The magnetization curve of a spin-½ Heisenberg strip with four sites and one hexagon per cell

Each cell n ∈ ℤ has spins aₙ, bₙ, cₙ and dₙ of length ½ (ħ = 1), and

H = H₀ − h Sᶻ_total, with H₀ = Σₙ [aₙ·bₙ + aₙ·cₙ + dₙ·aₙ₊₁ + bₙ·bₙ₊₁ + cₙ·dₙ].

Bound M, the ground state's Sᶻ per cell, for h ≥ 0.

Bounds on energies, M and h are rounded outwards (lower ones down, upper ones up). Widths come from the printed bounds.

Let e(h) be the ground-state energy per cell. At h = 2, the translates of

K = 0.5 a₁·b₁ + 0.5 a₂·b₂ + a₁·c₁ + d₁·a₂ + b₁·b₂ + c₁·d₁ − aᶻ₁ − aᶻ₂ − bᶻ₁ − bᶻ₂ − 2 cᶻ₁ − 2 dᶻ₁

add up to H. The lowest sectors of K begin at −2.686 for total Sᶻ = 0 (20 states), −3.208 for 1 (15), −3.161 for 2 (6) and −2.75 for 3 (1). So e(2) ≥ −3.208.

Below, L ≤ e comes in the same way from clusters of up to ten spins, with the best added operator that cancels between translates. These are separate certificates, which are not printed, and L(2) = −3.109 improves on the bound from K. A matrix-product state with ⟨H₀⟩ ≤ ε and magnetization m (both rounded safely) gives e ≤ U = ε − hm, rounded up. Reversing all spins shows that M ≥ 0 for h > 0. A ground state at h is a trial state at h′, so (h′ − h)M ≤ U(h) − L(h′), and the best h′ on each side gives the last column. A cluster certificate proves M = 2 for h > 2.781.

h | ε | m | U | L | proved M
0 | −1.9868 | 0 | −1.9868 | −2.043 | within ±0.20
0.25 | −1.9798 | 0.0294 | −1.9871 | −2.049 | 0 to 0.34
0.5 | −1.9171 | 0.2028 | −2.0185 | −2.084 | 0 to 0.48
0.75 | −1.8248 | 0.3503 | −2.0875 | −2.155 | 0.07 to 0.64
1 | −1.6734 | 0.5222 | −2.1956 | −2.257 | 0.22 to 0.81
1.25 | −1.4324 | 0.7364 | −2.3529 | −2.407 | 0.39 to 0.99
1.5 | −1.0643 | 1 | −2.5643 | −2.598 | 0.62 to 1.09
1.75 | −1.0643 | 1 | −2.8143 | −2.848 | 0.86 to 1.18
2 | −0.7503 | 1.1615 | −3.0733 | −3.109 | 0.95 to 1.50
2.25 | −0.0952 | 1.4698 | −3.4022 | −3.447 | 1.17 to 1.72
2.5 | 0.4663 | 1.7073 | −3.8019 | −3.854 | 1.41 to 1.84
2.75 | 1.0052 | 1.9116 | −4.2517 | −4.2613 | 1.60 to 1.994
3 | 1.25 | 2 | −4.75 | −4.75 | 2

The trial states stay at m ≈ 1 (1/2 of saturation) from h = 1.5 to 1.75, but with U − L up to 0.0337 there, M is held only loosely. The trial state at h = 1.5 has, averaged over n, ⟨aᶻₙ⟩ = 0.024, ⟨bᶻₙ⟩ = 0.247, ⟨cᶻₙ⟩ = 0.364, ⟨dᶻₙ⟩ = 0.364, ⟨aₙ·bₙ⟩ = −0.386, ⟨aₙ·cₙ⟩ = −0.286, ⟨dₙ·aₙ₊₁⟩ = −0.286, ⟨bₙ·bₙ₊₁⟩ = −0.127 and ⟨cₙ·dₙ⟩ = 0.021.

At h = 1.75, the rows 1.5 and 2 give (−2.598 + 2.8143)/0.25 ≤ M ≤ (−2.8143 + 3.109)/0.25. That interval depends on the cluster (a run of sites in the order a₁, b₁, c₁, d₁, a₂, …) as follows.

best of up to three clusters of each length, by the sum of both L | L(1.5) | L(2) | M(1.75) | width, as a part of saturation | time
b₁…c₂ | −2.762 | −3.226 | 0.20 to 1.65 | 73% | 0.2 s
a₁…c₂ | −2.727 | −3.187 | 0.34 to 1.50 | 58% | 0.3 s
a₁…d₂ | −2.693 | −3.187 | 0.48 to 1.50 | 51% | 0.6 s
b₁…b₃ | −2.607 | −3.12 | 0.82 to 1.23 | 21% | 2 s
first table (up to 10 spins) | −2.598 | −3.109 | 0.86 to 1.18 | 16% | 9 s

The rounded table can't prove an exactly flat plateau, but it limits how wide one can be. A state of magnetization M has ⟨H₀⟩ ≥ L + hM for every row of the first table. To be a ground state it must lie at or below every trial energy, which is possible only between the fields listed here for chosen values of M.

M | ⟨H₀⟩ ≥ | lowest h | highest h
0 | −2.043 | 0 | (−1.9171 + 2.043)/0.2028 ≤ 0.63
1 | −1.098 | (−1.098 + 1.4324)/(1 − 0.7364) ≥ 1.26 | (−0.0952 + 1.098)/(1.4698 − 1) ≤ 2.14